A ground-state bootstrap for a spin-½ chain with YXY, XX and Z terms

Each site n ∈ ℤ has a spin ½, with Pauli matrices Xₙ, Yₙ, Zₙ, and

H = Σₙ [−YₙXₙ₊₁Yₙ₊₂ + 0.75 XₙXₙ₊₁ + 0.25 Zₙ].

Without a trial state, bound ⟨Zₙ⟩ and the energy per site, e, in every translation-invariant ground state.

Bounds are rounded outwards (lower ones down, upper ones up). Widths and percentages come from the printed bounds.

A ground state is stationary and no local operator A can lower its energy, so ⟨[H, A]⟩ = 0 and ⟨A†[H, A]⟩ ≥ 0. Here

[H, Xₙ] = 2i(0.25Yₙ + Yₙ₋₂Xₙ₋₁Zₙ + ZₙXₙ₊₁Yₙ₊₂),
[H, Yₙ] = 2i(−0.25Xₙ + 0.75Xₙ₋₁Zₙ + 0.75ZₙXₙ₊₁ − Yₙ₋₁ZₙYₙ₊₁),
[H, Zₙ] = 2i(−0.75Xₙ₋₁Yₙ − 0.75YₙXₙ₊₁ − Yₙ₋₂Xₙ₋₁Xₙ + Yₙ₋₁YₙYₙ₊₁ − XₙXₙ₊₁Yₙ₊₂).

A semidefinite program over locally translation-invariant density matrices on four spins gives only ⟨Zₙ⟩ ≥ −1. Each line adds one equation, or the real part of one inequality, rescaled and with its strings translated to the origin. It was picked for its gain and brevity, from up to 12 violated ones tried at that step. Its value at the previous optimum and the program's new bound follow.
- A = X₁Y₂: ⟨3Z₁ − X₁X₂ + Y₁Y₂ + 3X₁Z₂X₃ + 4Y₁X₂Z₃Y₄⟩ = 0 (was −3.00), and now ⟨Zₙ⟩ ≥ −0.818.
- A = Y₁Y₂Y₃: ⟨4Z₁ + X₁Y₂Y₃ + Y₁X₂Y₃ + Y₁Y₂X₃ + 4Y₁Z₂Y₄ + 4Y₁Z₃Y₄ − 3X₁Z₂Y₃Y₄ − 3Y₁Y₂Z₃X₄⟩ = 0 (was −3.36), and now ⟨Zₙ⟩ ≥ −0.790.
- A = Y₁X₂: ⟨3Z₁ − X₁X₂ + Y₁Y₂ + 3X₁Z₂X₃ + 4Y₁Z₂X₃Y₄⟩ = 0 (was −0.91), and now ⟨Zₙ⟩ ≥ −0.769.
- A = Z₁Y₂: ⟨4Y₁Y₂ − Z₁X₂ − 3X₁Y₂Y₃ + 3Z₁Z₂X₃ − 4Y₁X₂X₃Y₄⟩ = 0 (was 0.91), and now ⟨Zₙ⟩ ≥ −0.756.

Starting afresh from ⟨Zₙ⟩ ≤ 1:
- A = Z₂ + 2iX₁Y₂ + iY₁X₂: ⟨9Z₁ + 18X₁X₂ − 6Y₁Y₂ + 3Z₁Z₂ + 6X₁X₃ − 16Y₁X₂Y₃ + 4Y₁X₃Y₄⟩ ≤ −6 (was 12.00), and now ⟨Zₙ⟩ ≤ 0.648.
- A = X₁Y₂: ⟨3Z₁ − X₁X₂ + Y₁Y₂ + 3X₁Z₂X₃ + 4Y₁X₂Z₃Y₄⟩ = 0 (was 2.58), and now ⟨Zₙ⟩ ≤ 0.597.
- A = X₁Y₂ + Y₁X₂ − iZ₁Z₂: ⟨7Z₁ + 8X₁X₂ − 2Y₁Y₂ − 3X₁Z₂X₃ − 8Y₁X₂Y₃ − 2Y₁X₂Z₃Y₄ − 2Y₁Z₂X₃Y₄⟩ ≤ 0 (was 1.44), and now ⟨Zₙ⟩ ≤ 0.560.
- A = Y₁Y₂Y₃: ⟨4Z₁ + X₁Y₂Y₃ + Y₁X₂Y₃ + Y₁Y₂X₃ + 4Y₁Z₂Y₄ + 4Y₁Z₃Y₄ − 3X₁Z₂Y₃Y₄ − 3Y₁Y₂Z₃X₄⟩ = 0 (was 3.36), and now ⟨Zₙ⟩ ≤ 0.528.

Starting afresh from e ≤ 1.261:
- A = Y₁ − iZ₁X₂: ⟨Z₁ + 6X₁X₂ + 3X₁X₃ − 8Y₁X₂Y₃⟩ ≤ −3 (was 12.98), and now e ≤ 0.020.
- A = 2Y₁Y₂ + iZ₁Y₂ + 2Z₁Z₂: ⟨9Z₁ + 54X₁X₂ − 4X₁Z₂ − 48X₁X₃ + 16Y₁Y₃ − 72Y₁X₂Y₃ − 16Y₁X₂Y₃X₄⟩ ≤ 0 (was 72.41), and now e ≤ −0.087.
- A = 2Y₁Y₂ − iZ₁Y₂ + 2Z₁Z₂: ⟨9Z₁ + 54X₁X₂ + 4X₁Z₂ − 48X₁X₃ − 16Y₁Y₃ − 72Y₁X₂Y₃ + 16Y₁X₂Y₃X₄⟩ ≤ 0 (was 54.83), and now e ≤ −0.143.

The state may be averaged over complex conjugation and over the Pauli strings that commute with H, which settles many equations. With the remaining ones that fit the window (for single strings A within it), and the inequalities of all A on k adjacent spins, the bounds are as follows. Widths are those of e, relative to the estimate |e| ≈ 1.08721 from the trial state below.

spins | k | equations | ⟨Zₙ⟩ | e | width / |e| | time
3 | 1 | 1 | −1 to 0.947 | −1.263 to −0.117 | 105% | 0.07 s
4 | 2 | 6 | −0.721 to 0.443 | −1.261 to −0.300 | 88% | 0.1 s
5 | 3 | 28 | −0.432 to 0.102 | −1.1183 to −0.677 | 41% | 1 s
6 | 3 | 120 | −0.380 to 0.060 | −1.106 to −0.702 | 37% | 27 s

A matrix-product state of bond dimension 32 has ⟨Zₙ⟩ = −0.0892 and proves e ≤ −1.08721. On five spins:

conditions | ⟨Zₙ⟩
equations only | −0.629 to 0.586
equations, k = 1 | −0.629 to 0.502
equations, k = 2 | −0.617 to 0.376
equations, k = 3 | −0.432 to 0.102
e ≤ −1.08721 only | −0.302 to 0.056
equations, k = 3, e ≤ −1.08721 | −0.214 to −0.013

The interval from commutators, of width 0.534, is 1.5 times wider than the one from the trial energy, of width 0.358. On five spins positivity alone gives e ≥ −1.1189, and commutators raise that to −1.1183, closing about 2% of its gap to −1.08721. Without a trial state, the best bounds are −0.380 ≤ ⟨Zₙ⟩ ≤ 0.060 and −1.106 ≤ e ≤ −0.702. They come from the first table's row for six spins. The programs' certificates are not printed.